Ten pairs in 30 random-matrix levels, with constant pairing

A grain has 30 twofold levels at ε₁, …, ε₃₀ = 0, 1.2, 2.4, 2.6, 4.8, 6.3, 7.2, 7.5, 8.3, 10.6, 11.1, 11.7, 12.2, 13.4, 13.8, 14.5, 15.8, 16.5, 17.6, 18.3, 19.6, 20.3, 21.8, 23, 24.1, 25.7, 26.5, 27.8, 28.1, 29. With b_i† creating a pair in level i and n_i = b_i†b_i = 0 or 1, H = Σ 2ε_i n_i − Σ G_ij b_i†b_j, where G_ij = 0.5 for all i and j. Bound the lowest energy E of 20 electrons that are all paired (3.0×10⁷ states).

Bounds are rounded outwards (lower ones down, upper ones up). Gaps come from the printed numbers.

The best single filling of ten levels gives E ≤ 101.8 − 5 = 96.8. Second-order perturbation theory lowers that by 0.5²/1 + 0.5²/2.2 + 0.5²/3.2 + 0.5²/5.6 + … (200 terms) ≈ 2.660, to 94.140, which the bounds below show to be over E. ⟨H⟩ is linear in the positive matrix P_ij = ⟨b_i†b_j⟩ of trace 10, and a single pair's energies are ≥ −1.80, 1.45, 3.80, 5.02, …, so E ≥ 10·(−1.80) = −18.00. Yang's cap of 10·21/30 = 7 on P's eigenvalues gives E ≥ 7·(−1.80) + 3·1.45 ≥ −8.25.

Projected BCS gives E ≤ 85.711, a gain of 11.089 on the single filling, and gaps are shares of that. Minimizing ⟨H⟩ under more and more conditions that every state obeys (⪰ 0 marks a Gram matrix) gives lower bounds:
(1) P ⪰ 0, ⟨n_i⟩ ≤ 1 and Σ⟨n_i⟩ = 10 (465 moments, 0.3 s): E ≥ 20.014, gap 592%. This optimum has |P(1,2)| = 1.00, above √((1 − ⟨n₁⟩)(1 − ⟨n₂⟩)) = √((1 − 1.00)(1 − 1.00)), which (2) forbids.
(2) Holes, ⟨b_i b_j†⟩ ⪰ 0 (465 moments, 0.4 s): E ≥ 69.590, gap 145%.
(3) Positive density matrices for all 435 sets of two levels (900 moments, 2 s): E ≥ 69.590, no gain to these digits.
(4) ⟨n_i n_j⟩ ⪰ 0 and Σ_j ⟨n_i n_j⟩ = 10⟨n_i⟩ (900 moments, 1 s): E ≥ 84.841, gap 7.8%.
(5) The 60 matrices ⟨m b_i†b_j + (1 − m) b_j b_i†⟩ ⪰ 0, with m = n_k or 1 − n_k and i, j ≠ k (900 moments, 4 s): E ≥ 84.841, no gain to these digits.
At (5), dropping (2) gives 84.800, (3) gives 70.395 and (4) gives 78.609.

Some of the moments at some of these optima (uncertified), beside the trial states':
optimum | (1) | (2) | (4) | projected BCS
⟨n₁⟩ | 1.00 | 0.84 | 0.96 | 0.96
⟨n₇⟩ | 0.92 | 0.50 | 0.80 | 0.79
⟨n₈⟩ | 0.78 | 0.50 | 0.78 | 0.77
⟨n₉⟩ | 0.55 | 0.50 | 0.72 | 0.71
⟨n₁₀⟩ | 0.25 | 0.50 | 0.42 | 0.42
⟨n₁₁⟩ | 0.22 | 0.50 | 0.35 | 0.35
⟨n₁₂⟩ | 0.19 | 0.50 | 0.27 | 0.29
⟨n₁₃⟩ | 0.17 | 0.50 | 0.23 | 0.24
⟨n₁₄⟩ | 0.13 | 0.48 | 0.16 | 0.16
⟨n₃₀⟩ | 0.02 | 0.03 | 0.01 | 0.01
P(10,1) | 0.50 | 0.28 | 0.10 | 0.11
P(10,9) | 0.37 | 0.50 | 0.25 | 0.25
P(10,11) | 0.23 | 0.50 | 0.33 | 0.26
P(10,12) | 0.22 | 0.50 | 0.28 | 0.24
P(10,30) | 0.07 | 0.12 | 0.05 | 0.06
P's top eigenvalue | 10.00 | 7.99 | 3.25 | 3.23

So E is 84.841 to 85.711, with the lower bound from step (4), whose own certificate isn't printed. Other sectors are bounded by separate runs of step (5) and of the trial states. With levels 10 and 11 blocked by single electrons (energy 10.6 + 11.1) and nine pairs in the rest, the total is 92.491 to 93.265. Breaking that pair changes the energy by 6.780 to 8.424, against 0.5 without interaction. With levels 9 and 11 blocked by single electrons (energy 8.3 + 11.1) and nine pairs in the rest, the total is 93.185 to 93.970. Breaking that pair changes the energy by 7.474 to 9.129, against 2.8 without interaction.